Bounds on the spin states of a dimer of σ-bonded four-orbital ions with five electrons

The cluster has eight orbitals and five electrons, with model parameters in eV:
- ion A: orbitals σ, a, b and c at ε = 0; U = 2, J = 0.3
- ion B: orbitals σ, a, b and c at ε = −2; U = 2, J = 0.3
Each atom has Σ εᵢnᵢ + U Σ nᵢ↑nᵢ↓, plus Kanamori's (U − 5J/2)nᵢnⱼ − 2J Sᵢ·Sⱼ + J(c†ᵢ↑c†ᵢ↓cⱼ↓cⱼ↑ + h.c.) for each pair of its orbitals. The hopping −t Σσ (c†ᵢσ cⱼσ + h.c.) has t = 1 for A(σ)–B(σ).

E(S) is this finite model's lowest energy with total spin S, measured from −1.6 eV, the rounded minimum without hopping. Which spin is lowest, and how much of the Hilbert space does a proof need?

Bounds are rounded outwards (lower ones down, upper ones up, after a tiny safety margin that can shift even round values). Unless stated otherwise, differences and percentages come from the printed numbers, and those marked ≤ are rounded up.

Write n(s) for an atom with n electrons and spin s. The atomic multiplets used below are
- A: 0(0) at 0; 1(1/2) at 0; 2(1) at 1.1; 2(0) at 1.7 and 2.9; 3(1/2) at 4.2 and 5.1
- B: 2(1) at −2.9; 2(0) at −2.3; 3(3/2) at −2.7; 3(1/2) at −1.8; 4(2) at −1.4; 4(1) at −0.2 and 0.4; 4(0) at 0.4 and 1; 5(3/2) at 2.8

Sort the states of spin S into classes by the multiplet on each atom. If a state's parts have lengths xₖ, then ⟨H⟩ ≥ Σ fₖxₖ² − 2Σ τₖₗxₖxₗ, where fₖ is class k's atomic energy and τₖₗ, for l < k, is the norm of the hopping between two classes. So this comparison matrix's lowest eigenvalue bounds E(S) from below. H also conserves the parity of the electron count in each of {A(σ), B(σ)}, A(a), A(b), A(c), B(a), B(b) and B(c), so each parity sector can have its own matrix, and E(S) is at least the least of their bounds. Numerically a lowest state lies in (even, even, even, odd, even, odd, odd) for S = 1/2, (even, even, even, even, odd, odd, odd) for S = 3/2 and (odd, even, even, odd, odd, odd, odd) for S = 5/2. There the matrix has 11 classes for S = 1/2, five classes for S = 3/2 and two classes for S = 5/2.

class | A B | f | τ to earlier rows, S = 1/2 | τ to earlier rows, S = 3/2 | τ to earlier rows, S = 5/2 | x² at the bound, S = 3/2 | true weight
1 | 2(1) 3(3/2) | 0 | – | no such state | – | – | –
2 | 1(1/2) 4(2) | 0.2 | no such state | – | 1.00 to 1 | 0.525 | 0.525
3 | 2(0) 3(3/2) | 0.6 | no such state | 0.968 to 2 | no such state | 0.323 | 0.323
4 | 2(1) 3(1/2) | 0.9 | – | no such state | no such state | – | –
5 | 1(1/2) 4(1) | 1.4 | 0.816 to 1, 0.289 to 4 | 0.750 to 3 | no such state | 0.079 | 0.079
6 | 2(0) 3(1/2) | 1.5 | 0.500 to 5 | no such state | no such state | – | –
7 | 2(0) 3(3/2) | 1.8 | no such state | 0.559 to 2, 0.433 to 5 | no such state | 0.035 | 0.035
8 | 1(1/2) 4(0) | 2 | 0.866 to 4, 0.500 to 6 | no such state | no such state | – | –
9 | 1(1/2) 4(1) | 2 | 0.816 to 1, 0.289 to 4, 0.500 to 6 | no such state | no such state | – | –
10 | 1(1/2) 4(0) | 2.6 | 0.866 to 4, 0.500 to 6 | no such state | no such state | – | –
11 | 3(1/2) 2(1) | 2.9 | 0.943 to 1, 0.333 to 4, 0.577 to 6 | no such state | no such state | – | –
12 | 3(1/2) 2(0) | 3.5 | 1.00 to 4, 0.577 to 6 | no such state | no such state | – | –
13 | 3(1/2) 2(1) | 3.8 | 0.667 to 1, 0.236 to 4, 0.408 to 6 | no such state | no such state | – | –
14 | 0(0) 5(3/2) | 4.4 | no such state | 1.12 to 2, 0.866 to 5 | no such state | 0.038 | 0.038
15 | 3(1/2) 2(0) | 4.4 | 0.707 to 4, 0.408 to 6 | no such state | no such state | – | –

With their entries unrounded, the matrices' lowest eigenvalues are at least −1.09819, −1.00528 and −0.90499. Next, keep all states below a cut in f. Alone they give an upper bound. Keeping their coupling to the rest, whose own block is replaced by floors from its comparison matrix, gives a lower bound. For S = 3/2 the cuts keep 160, 404 and 436 of 504 states. The last row is a verified diagonalization, and the others took 6.1 s in all.

method | E(1/2) | E(3/2) | E(5/2)
classes by charge alone | ≥ −1.4199 | ≥ −1.7773 | ≥ −1.1040
classes by multiplet | ≥ −2.1621 | ≥ −2.0955 | ≥ −1.1040
classes by multiplet and parity | ≥ −1.0982 | ≥ −1.0490 | ≥ −0.9050
cut at 1 eV | [−1.099, 0.001] | [−1.006, −0.756] | [−0.9050, −0.9049]
cut at 3 eV | [−0.9981, −0.9055] | [−1.006, −0.836] | [−0.9050, −0.9049]
cut at 6 eV | [−0.9981, −0.9980] | [−1.0053, −1.0052] | [−0.9050, −0.9049]
all states | [−0.99802, −0.99801] | [−1.00528, −1.00527] | [−0.90499, −0.90498]

For S = 3/2 the multiplet bound in the sector shown is tight to 10⁻⁶ eV before rounding. Finer classes needn't help: for S = 1/2 and 3/2, splitting the charge classes by multiplet lowers the bound. The ground state is a quartet, and the doublet is 7.25 to 7.27 meV higher. Given its upper bound, the rows down to the cut at 3 eV already exclude the other spins shown. Comparing the bounds by multiplet and parity with each other would wrongly favour S = 1/2.

With every hopping scaled, the bound by multiplet and parity and a numerical eigenvector give these brackets.

factor | E(1/2) | E(3/2) | E(5/2) | width/|E(3/2)|
0.25 | [−0.07633, −0.07619] | [−0.123, −0.111] | [−0.16926, −0.16925] | 11%
0.5 | [−0.2983, −0.2925] | [−0.383, −0.318] | [−0.40991, −0.40990] | 20%
1.5 | [−2.156, −1.865] | [−1.86461, −1.86460] | [−1.40333, −1.40332] | ≤0.01%
2 | [−3.409, −2.792] | [−2.77252, −2.77251] | [−1.90250, −1.90249] | ≤0.01%